A strict-correlation bound on the ground state of four electrons hopping on 11 sites of a square lattice

A finite lattice model has four spin-polarized electrons, at most one per site. The sites are A (1,0), B (0,1), C (1,1), D (2,1), E (0,2), F (1,2), G (2,2), H (3,2), J (0,3), K (1,3), L (2,3):

    A
  B C D
  E F G H
  J K L

The Coulomb pair energy 100/r is rounded to w = 100, 71, 50, 45, 35, 33, 32 at squared distances r² = 1, 2, 4, 5, 8, 9, 10. A uniform field, adding 5 per unit of the first coordinate, gives the rounded site energies v = A 5, B 0, C 5, D 10, E 0, F 5, G 10, H 15, J 0, K 5, L 10. With n_i counting the particles on site i, the Hamiltonian is Ĥ = T + Σ v_i n_i + W, where W is the total repulsion and T hops with amplitude −t = −15 along the bonds AC, BC, BE, CD, CF, DG, EF, EJ, FG, FK, GH, GL, JK, KL. E₀ is its lowest eigenvalue.

Bounds are rounded outwards (lower ones down, upper ones up). Gaps come from the printed numbers.

The pair energies are
   B   C   D   E   F   G   H   J   K   L
A 71 100  71  45  50  45  35  32  33  32
B    100  50 100  71  45  32  50  45  35
C        100  71 100  71  45  45  50  45
D             45  71 100  71  35  45  50
E                100  50  33 100  71  45
F                    100  50  71 100  71
G                        100  45  71 100
H                             32  45  71
J                                100  50
K                                    100

Upper bounds. Without hopping, the best configuration (list of occupied sites) is ABHJ, with repulsion 71 + 35 + 32 + 32 + 50 + 32 = 252 and site energy 20, so E₀ ≤ 272. A trial vector from diagonalizing 330 states gives E₀ ≤ 230.89, with ⟨n⟩ = A 0.91, B 0.55, C 0.11, D 0.03, E 0.35, F 0.04, G 0.15, H 0.80, J 0.47, K 0.41, L 0.18. Gaps are relative to the 41.11 that hopping gains.

Lower bounds. For any potential u, Ĥ = (T + Σ (v_i + u_i) n_i) + (W − Σ u_i n_i). The first part describes free fermions, and is at least the sum of its lowest filled levels, which are rounded down here. The second is classical, and is at least its minimum over the 330 configurations.
1. Take u = 0. The filled levels sum to −39.03 − 19.37 − 17.99 − 3.56 = −79.95. The classical minimum is 252, at ABHJ (tied with AHJL). So E₀ ≥ 172.05 (gap 143%).
2. Take u = −v, which leaves bare hopping. The filled levels sum to −43.84 − 24.28 − 23.52 − 9.28 = −100.92. The classical minimum is 252 + 20 = 272, at ABHJ. So E₀ ≥ 171.08 (gap 145%).
3. Take the mean field of the trial occupations, Σ_{j≠i} w_ij ⟨n_j⟩, rounded and shifted: u = (8, 65, 143, 106, 96, 144, 115, 0, 52, 71, 79). The filled levels sum to 11.24 + 12.85 + 38.74 + 57.62 = 120.45. The classical minimum is 356 − 424 = −68, at CDEL. So E₀ ≥ 52.45 (gap 434%).
4. Maximize over u, which is Kohn–Sham theory with the strictly correlated functional, and round: u = (10, 26, 62, 18, 28, 52, 44, 0, 6, 22, 18). The filled levels sum to −12.55 + 3.76 + 7.19 + 13.40 = 11.80. The classical minimum is 288 − 86 = 202, at ABGJ (tied with AEHK, AFHJ, BDJL, CEHL and CHJL). So E₀ ≥ 213.80 (gap 42%).

Before u is rounded, mixtures of the free ground states and of the classical minima share one density, A 0.68, B 0.38, C 0.15, D 0.17, E 0.39, F 0.08, G 0.21, H 0.62, J 0.61, K 0.39, L 0.32 (uncertified). The determinant of the filled levels is itself a trial state, with energy at most 245.8. The gap of 17.09 has two sources: the trial vector lies 6.31 above step 4's sum of levels and 10.78 above its classical minimum. Eight of the vector's likeliest configurations are
configuration | repulsion W | Σu | W − Σu above its minimum | probability
ABHJ | 71 + 35 + 32 + 32 + 50 + 32 = 252 | 42 | 8 | 0.193
ABHK | 71 + 35 + 33 + 32 + 45 + 45 = 261 | 58 | 1 | 0.150
AEHK | 45 + 35 + 33 + 33 + 71 + 45 = 262 | 60 | 0 | 0.135
AEHJ | 45 + 35 + 32 + 33 + 100 + 32 = 277 | 44 | 31 | 0.058
AEHL | 45 + 35 + 32 + 33 + 45 + 71 = 261 | 56 | 3 | 0.056
ABGJ | 71 + 45 + 32 + 45 + 50 + 45 = 288 | 86 | 0 | 0.052
ABHL | 71 + 35 + 32 + 32 + 35 + 71 = 276 | 54 | 20 | 0.026
ABGK | 71 + 45 + 33 + 45 + 45 + 71 = 310 | 102 | 6 | 0.024

Changing the hopping, with u optimized anew and each gap relative to that hopping's gain:
t | E₀ ≥, with u = 0 | E₀ ≥, best u | E₀ ≤ | gap
2 | 251.5 | 270.39 | 271.19 | 98.8%
5 | 236.2 | 262.95 | 266.83 | 75%
15 | 172.0 | 213.80 | 230.89 | 42%
20 | 138.8 | 185.54 | 206.27 | 32%
50 | −62.1 | −2.29 | 27.48 | 12%
200 | −1070.7 | −998.21 | −965.57 | 2.6%